The one-dimensional soft-Coulomb model of He₂

Four electrons on a continuous line repel by w(r) = 1/√(r² + 2.25), in atomic units. Fixed nuclei of charges 2 and 2 at x = −0.5 and 0.5 attract each with v(x) = −2/√((x + 0.5)² + 2.25) − 2/√((x − 0.5)² + 2.25). E is the lowest singlet. Nuclear repulsion is not included.

Bounds, including those on v, orbital energies and Onsager's cost, are rounded outwards (lower ones down, upper ones up). Gaps and the percentage recovered come from the printed numbers.

Cutting the line at ±15 with Neumann conditions can only lower E, and v ≥ −0.266 outside. With one, two, three or four electrons out there, their repulsion dropped and the rest bounded as below, the energy is at least −4.432 − 0.266 = −4.698, −3.759 − 2 × 0.266 = −4.291, −2.153 − 3 × 0.266 = −2.951 or −4 × 0.266 = −1.064. So a lower bound for |x| < 15 holds on the whole line, up to −4.698.

At the nuclei, v(0.5) = −2/√3.25 − 4/3 = −2.443. Inside the cuts, orbitals 1 to 6 have energies of at least −2.153, −1.506, −1.068, −0.786, −0.597, −0.467. Dropping w gives E ≥ −2 × 2.153 − 2 × 1.506 = −7.318.

Onsager: w is positive definite, so the four electrons with countercharges 1.4 and 1.4 at −0.5 and 0.5 have energy ≥ 0, self-terms included. In place of their repulsion, v becomes −0.6/√((x + 0.5)² + 2.25) − 0.6/√((x − 0.5)² + 2.25), at a cost of ½(4 + 1.4² + 1.4²)w(0) + 1.96w(1) ≤ 3.728. The new levels inside the cuts give E ≥ −2 × 0.573 − 2 × 0.300 − 3.728 = −5.474, recovering 71% of w's effect (about 2.60).

A preliminary trial state gives E ≤ −4.72. Bazley's inequality w ≥ P[P(w + c)⁻¹P]⁻¹P − c holds for any projection P and shift c > 0. If P keeps the orbital products with energy under the cutoff −4.72 + 6c, all others stay at or above −4.72, and a finite matrix gives the bound. Projected singly, the pairs in the orbitals (1,1,2,2), even or odd under exchange, would trade means for harmonic means:
pair | number | ⟨w⟩ | 1/⟨1/(w + 0.02)⟩ − 0.02
(1,1) even | 1 | 0.555 | 0.531
(1,2) odd | 3 | 0.468 − 0.060 ≈ 0.408 | 0.381
(1,2) even | 1 | 0.468 + 0.060 ≈ 0.528 | 0.496
(2,2) even | 1 | 0.442 | 0.382
First order is about −7.318 + 0.555 + 3 × 0.408 + 0.528 + 0.442 ≈ −4.569. The cutoff −4.6 keeps 145 singlets and gives −4.729. The best trial state's main configurations in the first eight orbitals have these uncertified weights.
orbitals | energy | in that matrix's lowest state | in the best trial state
(1,1,2,2) | −2 × 2.153 − 2 × 1.506 = −7.318 | 0.7223 | 0.7191
(1,1,2,4) | −2 × 2.153 − 1.506 − 0.786 = −6.598 | 0.2126 | 0.2137
(1,2,2,3) | −2.153 − 2 × 1.506 − 1.068 = −6.233 | 0.0273 | 0.0284
(1,1,3,3) | −2 × 2.153 − 2 × 1.068 = −6.442 | 0.0256 | 0.0257
(1,1,4,4) | −2 × 2.153 − 2 × 0.786 = −5.878 | 0.0057 | 0.0061
(1,1,3,5) | −2 × 2.153 − 1.068 − 0.597 = −5.971 | 0.0020 | 0.0020
(1,1,2,6) | −2 × 2.153 − 1.506 − 0.467 = −6.279 | 0.0018 | 0.0016
all others | – | 0.0027 | 0.0034

Rayleigh–Ritz with walls at ±15 gives upper bounds, and gaps are relative to w's effect, 2.60.
c | cutoff | Neumann states | lower | upper | gap | time
0.02 | −4.6 | 145 | −4.7288 | −4.7219 | 0.27% | 0.13 s
0.15 | −3.82 | 411 | −4.7247 | −4.7225 | 0.085% | 0.28 s
0.3 | −2.92 | 1154 | −4.72343 | −4.72275 | 0.026% | 0.92 s
So −4.72343 ≤ E ≤ −4.72275. The trial state has ⟨Σw⟩ ≈ 2.36 and largest natural occupations 1.996, 1.936, 0.059, 0.007, with 2.00 and 2.00 electrons nearest to x = −0.5 and 0.5.

Moving the two nuclei gives:
distance | nuclear repulsion | that plus E
0.5 | 4w(0.5) = 2.5298 | [−2.2655, −2.2639]
1 | 4w(1) = 2.218801 | [−2.50463, −2.50394]
1.5 | 4w(1.5) = 1.8856 | [−2.7340, −2.7327]
2.5 | 4w(2.5) = 1.3720 | [−2.9989, −2.9973]
The total falls at each step outwards.